Entropy of a three-state model with anisotropic exclusions on the square lattice

Each site of the infinite square lattice is in one of the states a, b, c. Neighbours along x may not form the pairs bb or cc, and neighbours along y may not form the pairs bc or cc, in either order. All allowed configurations have weight 1. Bound κ = lim Z^(1/N), where Z sums these weights on a rectangle of N sites with free boundaries. The entropy per site is ln κ.

Bounds are rounded outwards (lower ones down, upper ones up), and the gaps between them come from the printed numbers.

Let λₙ and μₙ be the growth factors of Z per row on an open strip and on a cylinder, with rows of n sites along y. Building Z column by column instead uses a matrix S that is symmetric, because the weights are mirror symmetric. Rayleigh's principle for S, with half of a strip as trial vector, gives κ^(n−m) ≥ λₙ/λₘ for odd m < n, and tr Sⁿ gives κⁿ ≤ μₙ for even n (Calkin–Wilf).

Each growth factor is the top eigenvalue of a transfer matrix T. Rows equivalent under spatial symmetry form one class. Entry (i, j) sums the weights of all rows of class j that can follow one of class i. Rows that are forbidden, or that nothing can follow, are left out.

Strip of 1, on a, b, c: T = [1 1 1; 1 0 1; 1 1 0] has the characteristic factor x² − 2x − 1, so λ₁ = 1 + √2 ≈ 2.4142.
Strip of 2, on aa, ab, ac, bb: T = [1 2 2 1; 1 1 2 0; 1 2 1 1; 1 0 2 0] has the characteristic factor x⁴ − 3x³ − 8x² + x + 1, so λ₂ ≈ 4.6606. Closing it changes nothing, so μ₂ = λ₂.
Strip of 3, on aaa, aab, aac, aba, abb, aca, bab, bac, bbb, cac: T = [1 2 2 1 2 1 1 2 1 1; 1 1 2 1 1 1 0 1 0 1; 1 2 1 1 2 1 1 1 1 0; 1 2 2 0 0 1 1 2 0 1; 1 1 2 0 0 1 0 1 0 1; 1 2 2 1 2 0 1 2 1 1; 1 0 2 1 0 1 0 0 0 1; 1 1 1 1 1 1 0 1 0 0; 1 0 2 0 0 1 0 0 0 1; 1 2 0 1 2 1 1 0 1 0] maps (25, 18, 20, 19, 14, 23, 13, 14, 11, 16) to (239, 169, 189, 181, 136, 216, 123, 133, 104, 155), so 169/18 ≤ λ₃ ≤ 136/14. Numerically, λ₃ ≈ 9.5005.
Cylinder of 3, on aaa, aab, aac, abb, bbb: T = [1 3 3 3 1; 1 2 3 1 0; 1 3 2 3 1; 1 1 3 0 0; 1 0 3 0 0] maps (56, 40, 50, 31, 26) to (445, 317, 395, 246, 206), so 395/50 ≤ μ₃ ≤ 445/56. Numerically, μ₃ ≈ 7.9202.
Strip of 4, on aaaa, aaab, aaac, aaba, aabb, aaca, abab, abac, abba, abbb, acab, acac, baab, baac, babb, bbac, bbbb, caac: T = [1 2 2 2 2 2 2 2 1 2 2 2 1 2 2 2 1 1; 1 1 2 2 1 2 1 2 1 1 1 2 0 1 0 1 0 1; 1 2 1 2 2 2 2 1 1 2 2 1 1 1 2 1 1 0; 1 2 2 1 1 2 1 1 0 0 2 2 1 2 1 1 0 1; 1 1 2 1 1 2 0 1 0 0 1 2 0 1 0 1 0 1; 1 2 2 2 2 1 2 2 1 2 1 1 1 2 2 2 1 1; 1 1 2 1 0 2 1 1 0 0 1 2 0 1 0 0 0 1; 1 2 1 1 1 2 1 1 0 0 2 1 1 1 1 1 0 0; 1 2 2 0 0 2 0 0 0 0 2 2 1 2 0 0 0 1; 1 1 2 0 0 2 0 0 0 0 1 2 0 1 0 0 0 1; 1 1 2 2 1 1 1 2 1 1 1 1 0 1 0 1 0 1; 1 2 1 2 2 1 2 1 1 2 1 1 1 1 2 1 1 0; 1 0 2 2 0 2 0 2 1 0 0 2 0 0 0 0 0 1; 1 1 1 2 1 2 1 1 1 1 1 1 0 1 0 1 0 0; 1 0 2 1 0 2 0 1 0 0 0 2 0 0 0 0 0 1; 1 1 1 1 1 2 0 1 0 0 1 1 0 1 0 1 0 0; 1 0 2 0 0 2 0 0 0 0 0 2 0 0 0 0 0 1; 1 2 0 2 2 2 2 0 1 2 2 0 1 0 2 0 1 0] maps (59, 42, 47, 43, 33, 52, 32, 35, 33, 26, 37, 43, 30, 33, 24, 26, 20, 38) to (1126, 799, 904, 828, 630, 994, 603, 667, 635, 493, 704, 815, 570, 636, 459, 502, 381, 720), so 603/32 ≤ λ₄ ≤ 502/26. Numerically, λ₄ ≈ 19.098.
Cylinder of 4, on aaaa, aaab, aaac, aabb, abab, abac, abbb, acac, bbbb: T = [1 4 4 4 2 4 4 2 1; 1 3 4 2 1 3 1 2 0; 1 4 3 4 2 3 4 1 1; 1 2 4 1 0 2 0 2 0; 1 2 4 0 1 2 0 2 0; 1 3 3 2 1 3 1 1 0; 1 1 4 0 0 1 0 2 0; 1 4 2 4 2 2 4 1 1; 1 0 4 0 0 0 0 2 0] maps (53, 38, 46, 29, 29, 33, 23, 41, 19) to (888, 642, 768, 490, 490, 555, 390, 689, 319), so 768/46 ≤ μ₄ ≤ 390/23. Numerically, μ₄ ≈ 16.814.

Each eigenvalue lies between a Rayleigh quotient and the largest ratio (Tv)ᵢ/vᵢ of a positive vector (Collatz–Wielandt), and what follows uses those enclosures unrounded, or the exact values. The table takes the best m, and gives the least gap so far in ln κ over the entropy, Δ ≈ 0.701 per site.
n | m | κ ≥ | κ ≤ | gap/Δ | time
2 | 1 | 1.9304 | 2.1589 | 16% | <0.01 s
3 | 1 | 1.9837 | – | 12% | <0.01 s
4 | 3 | 2.0101 | 2.0250 | 1.1% | <0.01 s
5 | 3 | 2.0136 | – | 0.81% | <0.01 s
6 | 5 | 2.0154 | 2.0167 | 0.092% | 0.01 s
7 | 5 | 2.0156 | – | 0.078% | <0.01 s
8 | 7 | 2.01576 | 2.01590 | 0.0099% | 0.08 s
9 | 7 | 2.01578 | – | 0.0085% | 0.07 s
10 | 9 | 2.015789 | 2.015806 | 0.0012% | 1 s
11 | 9 | 2.015790 | – | 0.0011% | 1 s
12 | 11 | 2.0157908 | 2.0157931 | 0.00016% | 12 s

Parity matters here: λ₃/λ₂ = 2.038 exceeds κ and μ₃^(1/3) = 1.993 is below κ. The trial vector may also weight the states a, b, c along each side of the strip: (5, 4, 3) lifts √(λ₃/λ₁) from 1.98374 to 2.01537, and (5, 4, 3) lifts √(λ₅/λ₃) from 2.013685 to 2.015771. Strips and cylinders with rows along x give 2.01564 ≤ κ ≤ 2.01583 up to n = 8.

Altogether 0.7010115 ≤ ln κ ≤ 0.7010128. With activities exp(∓0.005) for state a, μ₁₂ gives κ ≤ 2.0093769 and κ ≤ 2.0222354. By convexity, with κ ≥ 2.0157908, its share ρ of the sites obeys 0.6373 ≤ ρ ≤ 0.6384.